The order of the low levels of BeLiH⁶⁺ (line, R = 1 bohr)

Two electrons move in the continuum around fixed nuclei: Li, Be and H lie on a line in that order, with spacing R, where R = 1. In atomic units Ĥ = h₁ + h₂ + 1/r₁₂, with h = −∇²/2 − 3/r_Li − 4/r_Be − 1/r_H. Energies omit the nuclear repulsion, 4/1 + 12/1 + 3/2 = 17.5. The point group is C∞v, of whose rotations about the z axis only multiples of 45° are used to sort the states. Levels are numbered 1¹Σ⁺, 2¹Σ⁺, … in each sector. How much of their order can be proved?

Bounds are rounded outwards (lower ones down, upper ones up). Gaps come from the printed numbers.

The states of h below −1.41 are counted by the eigenvalues above 1 of its Birman–Schwinger kernel. Expanding that in 1950 Sturmians, with a bound on the rest, shows that eigenvalue number 32 is at most 0.974, so there are only 31: 11×σ + 6×π + 3×δ + φ. Gaussian orbitals |i⟩ approximate those, and 4×σ + 2×π more allow for correlation. Bounds on their residuals prove h ≥ Σ eᵢ|i⟩⟨i| − 1.41(1 − P), where P projects on all 39. These are the main ones used below, with their radius about the centre of charge, their mean inverse distance from each kind of centre (which shows where they sit) and their e:

orbital | √⟨r²⟩ | ⟨1/r_Li⟩ | ⟨1/r_Be⟩ | ⟨1/r_H⟩ | e
1σ | 0.493 | 1.13 | 3.86 | 0.95 | −12.102
2σ | 0.857 | 3.03 | 1.33 | 0.59 | −8.636
1π | 1.04 | 0.96 | 1.21 | 0.71 | −5.229
3σ | 1.30 | 0.67 | 1.26 | 1.59 | −5.062
4σ | 1.3 | 1.07 | 1.05 | 0.70 | −4.069
5σ | 1.8 | 1.00 | 0.74 | 0.50 | −3.513

Without repulsion a configuration has its bare energy, the sum of its e. A state with an electron outside P is only known to lie above −12.102 − 1.41 = −13.512, a ceiling on every bound from these orbitals. Bazley's projection restores part of the repulsion: by Cauchy–Schwarz, 1/r₁₂ is at least the operator that is (Q r₁₂ Q)⁻¹ on a set Q of configurations and 0 elsewhere, so that replacement lowers every level. Here Q holds all 1521 products, and the true Ĥ in the same space gives upper bounds (30 s). Each gap is relative to the level's distance below the one-electron ion at −12.099.

level | leading configuration (uncertified) | its bare energy | lower | upper | gap
1¹Σ⁺ | (1σ)² 96% | −12.102 − 12.102 = −24.204 | −22.169 | −21.989 | 1.8%
1³Σ⁺ | 1σ 2σ over 99% | −12.102 − 8.636 = −20.738 | −19.744 | −19.724 | 0.26%
2¹Σ⁺ | 1σ 2σ 95% | −12.102 − 8.636 = −20.738 | −19.419 | −19.317 | 1.4%
1³Π | 1σ 1π 98% | −12.102 − 5.229 = −17.331 | −16.334 | −16.307 | 0.64%
2³Σ⁺ | 1σ 3σ 98% | −12.102 − 5.062 = −17.164 | −16.246 | −16.221 | 0.61%
1¹Π | 1σ 1π 96% | −12.102 − 5.229 = −17.331 | −16.219 | −16.155 | 1.6%
3¹Σ⁺ | 1σ 3σ 96% | −12.102 − 5.062 = −17.164 | −16.110 | −16.037 | 1.9%
4¹Σ⁺ | (2σ)² 83% | −8.636 − 8.636 = −17.272 | −15.667 | −15.532 | 3.9%
3³Σ⁺ | 1σ 4σ 94% | −12.102 − 4.069 = −16.171 | −15.343 | −15.313 | 0.93%
5¹Σ⁺ | 1σ 4σ 71% | −12.102 − 4.069 = −16.171 | −15.279 | −15.210 | 2.2%
4³Σ⁺ | 1σ 5σ 94% | −12.102 − 3.513 = −15.615 | −14.988 | −14.968 | 0.70%

The same calculation puts every other level at −14.930 or above, so exactly 5·1 + 1·2 + 4·3 + 1·6 = 25 states lie lower, counting each level's spin and spatial degeneracy. The proved order is 1¹Σ⁺ < 1³Σ⁺ < 2¹Σ⁺ < 1³Π < 2³Σ⁺ < 1¹Π < 3¹Σ⁺ < 4¹Σ⁺ < 3³Σ⁺ < 5¹Σ⁺ < 4³Σ⁺. Repulsion puts 2³Σ⁺ below 1¹Π, although 1σ 3σ starts 0.167 above 1σ 1π.

Separate Temple–Lehmann bounds with correlated Gaussians narrow 1¹Σ⁺ to [−21.9997491, −21.9997004], 1³Σ⁺ to [−19.7252101, −19.7251618] and 1³Π to [−16.310762, −16.309947].

Where one configuration makes up at least half of both a triplet and a singlet of the same symmetry, the best of these enclosures test Hund's rule. The means are those of the pure configuration in each spin:

configuration | levels | ⟨r₁₂⟩ | ⟨1/r₁₂⟩ | singlet − triplet | lower level
1σ 2σ | 1³Σ⁺, 2¹Σ⁺ | 1.10, 0.946 | 1.02, 1.43 | [0.3061618, 0.4082101] | triplet
1σ 1π | 1³Π, 1¹Π | 1.11, 1.02 | 1.06, 1.27 | [0.090947, 0.155762] | triplet
1σ 3σ | 2³Σ⁺, 3¹Σ⁺ | 1.21, 1.16 | 0.975, 1.20 | [0.111, 0.209] | triplet
1σ 4σ | 3³Σ⁺, 5¹Σ⁺ | 1.31, 1.29 | 0.894, 1.02 | [0.034, 0.133] | triplet